Vibrational levels v = 0 to 3 of ¹²⁸Te³²S

The ³Σ⁻ state of ¹²⁸Te³²S, not rotating and with electron spin ignored, is modelled in cm⁻¹ on the whole line by

H = −1.483 d²/dx² + V, V = 37360y² + 1100y³ + 2200y⁴ + 1900y⁵ + 1200y⁶, y = 1 − e⁻ˣ < 1.

Here x = 1.5(r − 2.245) for a bond length r in Å, and the reduced mass 25.578 u gives the kinetic coefficient K = 1.483. V was fitted to B3LYP/def2-TZVPP energies from 2.05 to 2.53 Å (rms error 0.2 cm⁻¹ about its unrounded minimum) and made to keep a single well outside that range; the rounded numbers define H.

Enclose the eigenvalues E₀ < … < E₃. Could a single Morse curve have these 4 levels? All claims are about this model, not about experiment.

Bounds, including derived ones and any figure marked "at least", are rounded outwards (lower ones down, upper ones up). Unless stated otherwise, widths and differences come from the printed numbers.

A lower bound on E₃ from a trial function needs one on E₄ first. The Morse curve M = 37200(y + 0.0004)² − 1 lies under V, since V − M ≈ 0.994 − 29.76y + 160y² + 1100y³ + 2200y⁴ + 1900y⁵ + 1200y⁶ is never negative for y ≤ 1 (Sturm's theorem). Its levels, 469.9436(v + ½) − 1.483(v + ½)² − 1, are lower bounds by the min–max principle: E₀ ≥ 233.6, E₁ ≥ 700.5, E₂ ≥ 1164.5, E₃ ≥ 1625.6 and E₄ ≥ 2083.7.

As trial functions take φ_v = exp(−(158.56 − v)x − 159e⁻ˣ) L_v^(317.12 − 2v)(318e⁻ˣ), with L a Laguerre polynomial. They are the eigenfunctions of a Morse curve close to 37492(y + 0.000377)², and their mean energies ε and variances σ² are rational. Kato's inequalities, ε − σ²/(β − ε) ≤ E_v ≤ ε + σ²/(ε − α) for E_(v−1) ≤ α < ε < β ≤ E_(v+1), pass each level's best bound so far to its neighbour. Going down, the first step is 1631.97725 − 9.0705/(2083.7 − 1631.97725) for E₃. Going up from E₀ ≤ 235.0898, the first step is 703.27762 + 2.669/468.18782 for E₁.

v | ε | σ² | lower | upper
0 | 235.08978 | 1.430 | 235.0867 | 235.0898
1 | 703.27762 | 2.669 | 703.2718 | 703.2834
2 | 1168.90388 | 3.429 | 1168.8964 | 1168.9113
3 | 1631.97725 | 9.0705 | 1631.9571 | 1631.9969

Lehmann's method uses all functions at once: if (H − λ)(H − 2083.7) is negative on a j-dimensional space, at least j levels lie between λ and 2083.7, and as at most 4 lie below that, E_(4−j) > λ. Take exp(−(155.56 + k)x − 159e⁻ˣ) for k = 0, …, N − 1, which span φ₀ to φ₃ at N = 4. With Ritz values from above, the widths, in parts per million of the fundamental (468.2 cm⁻¹), are as follows. The first row is the table above, and the others are taken before rounding. Only the first row's time includes optimizing the exponents.

functions | E₀ | E₁ | E₂ | E₃ | time
one each | 6.6 | 25 | 32 | 85 | 400 ms
N = 4 | 0.0058 | 1.9 | 6.7 | 41 | 6 ms
N = 8 | <0.001 | <0.001 | <0.001 | 0.23 | 9 ms
N = 12 | <0.001 | <0.001 | <0.001 | <0.001 | 10 ms

Combining the same 4 functions divides the width by 1100 for E₀, and by 2.1 for E₃. For v = 1, ε is provably below E_v (by 0.00052), so the mean alone would have been a false upper bound. The best of these enclosures for ¹²⁸Te³²S, rounded outwards, are:

v | E_v | E_v − 2E_(v−1) + E_(v−2)
0 | [235.08724, 235.08725] | –
1 | [703.27814, 703.27815] | –
2 | [1168.90242, 1168.90243] | [−2.56664, −2.56660]
3 | [1631.96725, 1631.96726] | [−2.55947, −2.55943]

A Morse spectrum has equal second differences, so these levels are not one. Extrapolating it from the lowest three gives 3E₂ − 3E₁ + E₀ for v = 3. That lies in [1631.96005, 1631.96012], and is too low by at least 0.0071 cm⁻¹.

Gaps and ratios use the printed bounds unless stated. Intermediate decimals and uncertified values are each rounded from full precision.